A sum of squares for a cluster–Ising model on an infinite chain with second-neighbour bonds

Each site has a spin ½ with Pauli matrices X, Y, Z, and a string is a product of these. H is the sum of h over all shifts of the site numbers. Enclose the ground-state energy per site, e₀, for
  (a) h = −2Z₁Z₂X₃Z₄Z₅ − 3Z₁Z₂ − 2Z₁Z₃
  (b) h = −Z₁Z₂X₃Z₄Z₅ − Z₁Z₂ − 3Z₁Z₃
  (c) h = −2Z₁Z₂X₃Z₄Z₅ − Z₁Z₂ + Z₁Z₃

Bounds are rounded outwards (lower ones down, upper ones up). Unless stated otherwise, percentages come from the rounded numbers as printed.

(a) Giving each term its own lowest eigenvalue, e₀ ≥ −7. The aim is to write the energy as a constant plus squares A†A, whose means cannot be negative. H is unchanged by shifts. Average the ground state over them, and write ≃ between operators that then have equal means. In A†A, two strings with real coefficients leave a cross term only if they commute, and a relative factor i reverses that. Take
  A₁ = 4Z₁Z₂X₃Z₄Z₅ + iZ₂Y₄Z₅Z₆ − Z₁Y₃Y₄Z₆ − 4Z₁Z₂X₃Z₅Z₆
    A₁†A₁ = 34 + 8Z₁X₃X₄Z₆ − 8Z₂Z₃X₄Z₅Z₆ − 32Z₄Z₆ ≃ 34 + 8Z₁X₃X₄Z₆ − 8Z₁Z₂X₃Z₄Z₅ − 32Z₁Z₃
  A₂ = 6Z₄ + 2Z₅ − 8Z₃ + 2iZ₁Z₂Y₃Z₄Z₅ − iZ₂Z₃Y₄Z₅Z₆
    A₂†A₂ = 109 + 24Z₄Z₅ − 96Z₃Z₄ − 12Z₂Z₃X₄Z₅Z₆ − 32Z₃Z₅ − 32Z₁Z₂X₃Z₄Z₅ − 4Z₁X₃X₄Z₆ ≃ 109 − 72Z₁Z₂ − 44Z₁Z₂X₃Z₄Z₅ − 32Z₁Z₃ − 4Z₁X₃X₄Z₆
Let W = A₁†A₁ + 2A₂†A₂, and compare it with the energy term by term:
operator | coefficient in W | in 48h
Z₁Z₂X₃Z₄Z₅ | −8 + 2·(−44) = −96 | −96
Z₁Z₂ | 2·(−72) = −144 | −144
Z₁Z₃ | −32 + 2·(−32) = −96 | −96
Z₁X₃X₄Z₆ | 8 + 2·(−4) = 0 | 0
1 | 34 + 2·109 = 252 | 0
So 48h ≃ W − 252. As ⟨W⟩ ≥ 0, e₀ ≥ −21/4 = −5.25.

For an upper bound, start from the uniform mixture with Z₁Z₂ = Z₂Z₃ = 1, repeated every two sites. With c = cos θ and s = sin θ, U = exp(iθG/2) has U†PU = cP + i·sPG if P anticommutes with G. Apply U, with all its repeats, in turn for
  G = Z₂Z₃Y₄Z₆, c₁ = 40/41, s₁ = −9/41
  G = Z₁Y₃Z₄Z₅, c₂ = 40/41, s₂ = −9/41
Only products of the fixed strings have nonzero means in the starting state, so ⟨Z₁Z₂X₃Z₄Z₅⟩ = −c₁s₂ = 360/1681, ⟨Z₁Z₂⟩ = ⟨Z₂Z₃⟩ = c₁c₂ = 1600/1681, ⟨Z₁Z₃⟩ = c₂² = 1600/1681, ⟨Z₂Z₃X₄Z₅Z₆⟩ = −s₁c₂ = 360/1681, ⟨Z₂Z₄⟩ = c₁² = 1600/1681. The terms of h and of its shift by 1 give e₀ ≤ [−2·(360/1681) − 3·(1600/1681) − 2·(1600/1681) − 2·(360/1681) − 3·(1600/1681) − 2·(1600/1681)]/2 = −8720/1681 ≤ −5.1873.

Hence −5.25 ≤ e₀ ≤ −5.1873, a gap of 1.2% of the trial energy's depth below the spectrum's mean (at 0). A ring of 12 sites gives −5.201 (uncertified). Of the unrounded lower bound's slack in that ring, in shares rounded to add up, the squares in turn hold 68%, 32%.

(b) Term by term, e₀ ≥ −5. Average as before. Take
  A₁ = Z₂Z₄ − 3iZ₁Y₃ − 2iZ₁Y₃Z₄Z₅ − 5Z₁X₃Z₅
    A₁†A₁ = 39 − 10Z₁Z₂X₃Z₄Z₅ + 12Z₄Z₅ − 30Z₃Z₅ − 20Z₃Z₄ ≃ 39 − 10Z₁Z₂X₃Z₄Z₅ − 8Z₁Z₂ − 30Z₁Z₃
Let W = A₁†A₁:
operator | in W | in 10h
Z₁Z₂X₃Z₄Z₅ | −10 | −10
Z₁Z₂ | −8 | −10
Z₁Z₃ | −30 | −30
1 | 39 | 0
So 10h ≃ W − 39 − 2Z₁Z₂. As ⟨W⟩ ≥ 0 and no string's mean exceeds 1 in size, e₀ ≥ (−39 − 2)/10 = −41/10 = −4.1.

For an upper bound, take the state (unnormalized, with Z = 1 on ↑), repeated every two sites:
  |↓↓⟩ on sites 2 and 3, with ⟨Z₂⟩ = ⟨Z₃⟩ = −1, ⟨X₂Z₃⟩ = ⟨Z₂X₃⟩ = 0, ⟨Z₂Z₃⟩ = 1
A term's mean is the product of its parts' means in the blocks. The terms of h and of its shift by 1 give e₀ ≤ [−(−1)·(−1) − 3·(−1)·(−1) − 1 − 3·(−1)·(−1)]/2 = −4.

Hence −4.1 ≤ e₀ ≤ −4, a gap of 2.5% of the trial energy's depth below the spectrum's mean (at 0). A ring of 12 sites gives −4.063.

(c) Term by term, e₀ ≥ −4. Average as before. Take
  A₁ = 3 + Z₁Z₂ − Z₂Z₃ + 10Z₂Z₄ − 3Z₂Z₅ + Z₂Z₆ − 9iZ₃Y₄Z₅Z₆
    A₁†A₁ = 202 + 6Z₁Z₂ − 6Z₂Z₃ + 60Z₂Z₄ − 18Z₂Z₅ + 6Z₂Z₆ − 2Z₁Z₃ + 20Z₁Z₄ − 6Z₁Z₅ + 2Z₁Z₆ − 20Z₃Z₄ + 6Z₃Z₅ − 2Z₃Z₆ − 60Z₄Z₅ + 20Z₄Z₆ − 180Z₂Z₃X₄Z₅Z₆ − 6Z₅Z₆ ≃ 202 − 86Z₁Z₂ + 84Z₁Z₃ + 2Z₁Z₆ − 180Z₁Z₂X₃Z₄Z₅
Let W = A₁†A₁:
operator | in W | in 90h
Z₁Z₂X₃Z₄Z₅ | −180 | −180
Z₁Z₂ | −86 | −90
Z₁Z₃ | 84 | 90
Z₁Z₆ | 2 | 0
1 | 202 | 0
So 90h ≃ W − 202 − 4Z₁Z₂ + 6Z₁Z₃ − 2Z₁Z₆. Thus e₀ ≥ (−202 − 4 − 6 − 2)/90 = −107/45 ≥ −2.3778.

For an upper bound, start from the uniform mixture with Z₁Z₂X₃Z₄Z₅ = Z₂Z₃X₄Z₅Z₆ = 1, repeated every two sites. Apply U, with all its repeats, in turn for
  G = Z₂Z₃Y₄Z₆, c₁ = 24/25, s₁ = 7/25
  G = Z₂Y₄Z₅Z₆, c₂ = 40/41, s₂ = 9/41
Then ⟨Z₁Z₂X₃Z₄Z₅⟩ = ⟨Z₂Z₃X₄Z₅Z₆⟩ = c₁c₂ = 192/205, ⟨Z₁Z₂⟩ = c₁s₂ = 216/1025, ⟨Z₁Z₃⟩ = 0, ⟨Z₂Z₃⟩ = s₁c₂ = 56/205, ⟨Z₂Z₄⟩ = c₁s₁c₂s₂ = 12096/210125. The terms of h and of its shift by 1 give e₀ ≤ [−2·(192/205) − 216/1025 − 2·(192/205) − 56/205 + 12096/210125]/2 ≤ −2.0863.

Hence −2.3778 ≤ e₀ ≤ −2.0863, a gap of 14% of the trial energy's depth below the spectrum's mean (at 0). A ring of 12 sites gives −2.192.